The saturation field of the spin-½ Heisenberg four-leg ladder

Each cell n ∈ ℤ has spins aₙ, bₙ, cₙ and dₙ of length ½ (ħ = 1), and

H = H₀ − h Sᶻ_total, with H₀ = Σₙ [−aₙ·aₙ₊₁ − bₙ·bₙ₊₁ − cₙ·cₙ₊₁ − dₙ·dₙ₊₁ + aₙ·bₙ + bₙ·cₙ + cₙ·dₙ].

Bracket h_sat, the least h at which the polarized state is a ground state.

Bounds are rounded outwards (lower ones down, upper ones up), but values after ≈ are rounded to the nearest.

The polarized state has ⟨H₀⟩ = −4 × 1/4 + 3 × 1/4 = −0.25 per cell. A magnon (one spin lowered by a step) of momentum k costs an eigenvalue of h + T, where the Hermitian matrix T has

T_aa = 0.5 − cos k, T_bb = −cos k, T_cc = −cos k, T_dd = 0.5 − cos k, T_ab = 0.5, T_ac = 0, T_ad = 0, T_bc = 0.5, T_bd = 0, T_cd = 0.5.

With u = cos k, det(h + T) = (h − u)(h − u + 1)(h² − 2uh + u² − 0.5). This is h(h − 1)(h² − 2h + 0.5) at k = 0 and (h + 1)(h + 2)(h² + 2h + 0.5) at k = π. Over all k, the largest root in h occurs at k = 0. Below it a magnon lowers the energy, so h_sat ≥ h₁ = (2 + √2)/2 ≈ 1.707107.

For each spin let ν = ½ − Sᶻ and β = S⁺. Then, summing the quadratic form over sites, H = const + β†(h + T)β + V, with

V = Σₙ [−ν(aₙ)ν(aₙ₊₁) − ν(bₙ)ν(bₙ₊₁) − ν(cₙ)ν(cₙ₊₁) − ν(dₙ)ν(dₙ₊₁) + ν(aₙ)ν(bₙ) + ν(bₙ)ν(cₙ) + ν(cₙ)ν(dₙ)].

Magnons attract through ν(aₙ)ν(aₙ₊₁), ν(bₙ)ν(bₙ₊₁), ν(cₙ)ν(cₙ₊₁) and ν(dₙ)ν(dₙ₊₁), so h₁ might not suffice.

From above, H is the sum of the translates of

K = −a₁·a₂ − b₁·b₂ − c₁·c₂ − d₁·d₂ + (1/2) (a₁·b₁ + a₂·b₂ + b₁·c₁ + b₂·c₂ + c₁·d₁ + c₂·d₂) − h[(1/2) (aᶻ₁ + aᶻ₂ + bᶻ₁ + bᶻ₂ + cᶻ₁ + cᶻ₂ + dᶻ₁ + dᶻ₂)],

whose polarized state lies below all its states with 1, 2, 3 and 4 magnons beyond h ≈ 1.70711, 1.516, 1.245 and 1.021 respectively (no larger number needs more than the highest of these), so h_sat ≤ 1.70711.

So 1.70710 ≤ h_sat ≤ 1.70711, which is within 0.00001 of h₁.

With coupling g on aₙ·bₙ + bₙ·cₙ + cₙ·dₙ, the cluster d₁…a₄ confirms each h₁ as h_sat to 0.00001:

g | h₁ | reached at
0.25 | (2 + √2)/8 ≈ 0.4268 | k = 0
0.5 | (2 + √2)/4 ≈ 0.8536 | k = 0
1.5 | (6 + 3√2)/4 ≈ 2.5607 | k = 0
2 | 2 + √2 ≈ 3.4142 | k = 0
3 | (6 + 3√2)/2 ≈ 5.1213 | k = 0